Two protons and six neutrons in the 0g9/2 shell with a Gaussian force: bounds on the lowest T = 2 level

Two protons and six neutrons occupy one j = 9/2 orbit, a finite basis of 20 states, as in the simplest model of ⁸⁸Mo on a ⁸⁰Zr core. In MeV,
H = −2 n₀ − 1.31 n₁ − 0.77 n₂ − 0.57 n₃ − 0.41 n₄ − 0.42 n₅ − 0.29 n₆ − 0.45 n₇ − 0.21 n₈ − 0.92 n₉,
where n_J counts the pairs of angular momentum J = 0, …, 9 (isospin 1 for even J, 0 for odd). The pair energies come, scaled and rounded, from an attraction ∝ exp(−r²/μ²) that is the same in all partial waves, with μ = 0.5 in units of the oscillator length. Bound E, the lowest of the 518 levels with isospin T = 2 and any total spin I.

Bounds are rounded outwards (lower ones down, upper ones up), and the certificate's collected terms down. Gaps and percentages come from the printed numbers.

⟨H⟩ depends only on the mean n_J ≥ 0, so minimizing it under any conditions that every state obeys bounds E from below. There are 8·7/2 = 28 pairs, so E ≥ 28·(−2) = −56. Written as a sum over pairs, T² fixes Y = n₀ + n₂ + n₄ + n₆ + n₈ at T(T + 1)/2 + 3·8·6/8 = 21. These sum rules give −51.17, at n₀ = 21 and n₁ = 7.

The square of the rank-k multipole operator (k = 1, …, 9) can't be negative. Recoupled into pairs, it is G_k = 8 + 2 Σ R_k(J) n_J ≥ 0, with R_k(J) = −10(−1)^J{9/2 9/2 J; 9/2 9/2 k} (a 6j symbol). The isovector one (k ≥ 1) is G′_k = 24 + 2 (Σ_(J even) − 3 Σ_(J odd)) R_k(J) n_J ≥ 0. The SO(5) quasi-spin Casimir gives n₀ = [(8 − v)(18 − v)/4 + t(t + 1) − 6]/10 at seniority v and reduced isospin t. State counting allows (v, t) = (0, 0), (2, 1), (4, 2), (4, 1) and (4, 0), with n₀ = 3, 2, 7/5, 1 and 4/5, and two more, down to 1/5, so 1/5 ≤ n₀ ≤ 3.

Of these 20 inequalities the minimum violates nine. Each step imposes the violated one that raises the bound most. Only the closest runners-up are named, and bounds come from the unrounded minima.
1. Imposing n₀ ≤ 3 gives E ≥ −29.03, at n₀ = 3, n₁ = 7 and n₂ = 18. In its place, G₃ (which was −45) would give −31.53, G₉ (which was −23) would give −31.69 and G₅ (which was −40) would give −32.77.
2. G₁ = 8 − (198 n₀ + 190 n₁ + 174 n₂ + 150 n₃ + 118 n₄ + 78 n₅ + 30 n₆ − 26 n₇ − 90 n₈ − 162 n₉)/99 is −43.1 there. Imposing G₁ ≥ 0 gives E ≥ −22.49, at n₀ = 3, n₂ = 123/11, n₈ = 75/11 and n₉ = 7. In its place, G₃ (which was −21) would give −24.77, G′₉ (which was −36) would give −25.60 and G₉ (which was −6.2) would give −26.38.
3. G₃ = 8 − (6006 n₀ + 4550 n₁ + 2093 n₂ − 555 n₃ − 2429 n₄ − 2709 n₅ − 1120 n₆ + 1568 n₇ + 2940 n₈ − 1764 n₉)/3003 is −8.36 there. Imposing G₃ ≥ 0 gives E ≥ −21.29, at n₀ = 3, n₂ = 622/77, n₆ = 239/35, n₈ ≈ 3.09 and n₉ = 7. In its place, G₉ (which was −10) would give −21.31.
4. G′₁ = 24 − (198 n₀ − 570 n₁ + 174 n₂ − 450 n₃ + 118 n₄ − 234 n₅ + 30 n₆ + 78 n₇ − 90 n₈ + 486 n₉)/99 is −29.8 there. Imposing G′₁ ≥ 0 gives E ≥ −19.81, at n₀ = 3, n₁ ≈ 2.10, n₂ = 295/88, n₆ = 443/40, n₈ ≈ 3.57 and n₉ ≈ 4.90. In its place, G₉ (which was −7.0) would give −20.08.
5. G₅ = 8 − (858 n₀ + 338 n₁ − 247 n₂ − 387 n₃ − 17 n₄ + 339 n₅ + 104 n₆ − 376 n₇ + 204 n₈ − 36 n₉)/429 is −1.7 there. Imposing G₅ ≥ 0 gives E ≥ −19.37, at n₀ = 3, n₁ ≈ 1.30, n₂ ≈ 3.84, n₃ ≈ 0.900, n₆ ≈ 10.00, n₈ ≈ 4.16 and n₉ ≈ 4.80. In its place, G₇ (which was −0.71) would give −19.64.
6. G₇ = 8 − (43758 n₀ − 5746 n₁ − 21216 n₂ + 11424 n₃ + 11288 n₄ − 19176 n₅ + 12597 n₆ − 4603 n₇ + 927 n₈ − 81 n₉)/21879 is −0.321 there. Imposing G₇ ≥ 0 gives E ≥ −19.35, at n₀ ≈ 2.91, n₁ ≈ 1.43, n₂ ≈ 3.91, n₃ ≈ 0.755, n₆ ≈ 10.07, n₈ ≈ 4.11 and n₉ ≈ 4.82. In its place, G′₂ (which was −0.65) would give −19.35.
7. G′₂ = 24 + (66 n₀ − 174 n₁ + 43 n₂ − 69 n₃ + n₄ + 57 n₅ − 32 n₆ + 96 n₇ − 12 n₈ − 108 n₉)/33 is −1.2 there. Imposing G′₂ ≥ 0 gives E ≥ −19.32, at n₀ ≈ 2.907, n₁ ≈ 1.427, n₂ ≈ 3.602, n₃ ≈ 0.7553, n₄ ≈ 1.484, n₆ ≈ 8.174, n₈ ≈ 4.832 and n₉ ≈ 4.818.
Now all 20 hold, and n₀ ≤ 3 is no longer tight. For a certificate, subtract the conditions with rounded multipliers, collect terms, and give all 28 pairs the lowest coefficient:
H ≥ H − 0.2467 G₁ − 0.2885 G₃ − 0.1189 G′₁ − 0.182 G₅ − 0.105 G₇ − 0.02169 G′₂ − 0.6929 (Y − 21)
≥ 4.5991 − 0.8541 n₀ − 0.8539 n₁ − 0.8542 n₂ − 0.8540 n₃ − 0.8542 n₄ − 0.7526 n₅ − 0.8542 n₆ − 0.5152 n₇ − 0.8540 n₈ − 0.8542 n₉
≥ 4.5991 − 28·0.8542 ≥ −19.32.
Leaving out one group at a time, the linear program falls to −21.57 without the odd-rank G_k and to −19.88 without the G′_k, and can spare seniority or the even-rank G_k.

Trial states in this sector bound E from above. The one of seniority 0, with n_J ≈ 3.00, 0.38, 2.05, 0.89, 3.68, 1.40, 5.32, 1.91, 6.95, 2.42, gives E ≤ −16.76. The best T = 2 vector in 606 determinants (40 ms), with n_J ≈ 2.78, 0.64, 2.52, 0.88, 3.77, 1.09, 5.10, 1.42, 6.82, 2.98, gives E ≤ −17.13. The best vector's excess of 2.19 MeV over −19.32 comes from the certificate's terms (multiplier times value in the unrounded state), led by 0.1189·8.64 for G′₁ (47%), 0.339·1.42 for n₇ (22%), 0.02169·16.6 for G′₂ (16%), 0.1016·1.09 for n₅ (5%) and 0.182·0.474 for G₅ (4%).

For O of the form a†a†a† (T1) or a†a†a (T2), the three-body terms of O†O + OO† ≥ 0 cancel, which leaves 49 matrix conditions on the n_J, of size ≤ 10. Step 7 violates 23, above all T2 at rank 5/2 and isospin 1/2. That one implies −8 n₀ − 76 n₁ + 52 n₂ − 18 n₃ + 25 n₄ + 90 n₅ − 17 n₆ + 84 n₇ − 5 n₈ − 31 n₉ ≥ 0, where step 7 has −233, and this cut alone gives −19.17. With all 49, a minimum (uncertified) has n_J ≈ 2.58, 0.95, 2.86, 0.72, 3.98, 0.82, 4.86, 1.07, 6.72, 3.44.
conditions | E ≥ | gap | time
sum rules | −51.17 | 745% | <1 ms
linear program | −19.32 | 48% | 3 ms
+ T1 | −19.17 | 45% | 30 ms
+ T2 | −17.46 | 7.2% | 0.1 s
Gaps to the upper bound are shares of the 4.57 MeV of binding below −12.56, the mean energy of all T = 2 states. So −17.46 ≤ E ≤ −17.13 MeV, with the lower bound from the T2 row, whose own certificate isn't printed.

With two protons, other numbers of neutrons and the least isospin that each allows, the two lower bounds and the upper one are:
neutrons | levels | linear program | + T1, T2 | E ≤
4 | 432 | −13.26 | −12.08 | −11.83
5 | 568 | −16.03 | −14.69 | −13.46
6 | 518 | −19.32 | −17.46 | −17.13
7 | 321 | −22.39 | −20.33 | −19.08
8 | 135 | −25.93 | −23.39 | −23.05
The second difference E(5) + E(7) − 2E(6) is therefore between −0.76 and 2.38 MeV. Its sign is left open.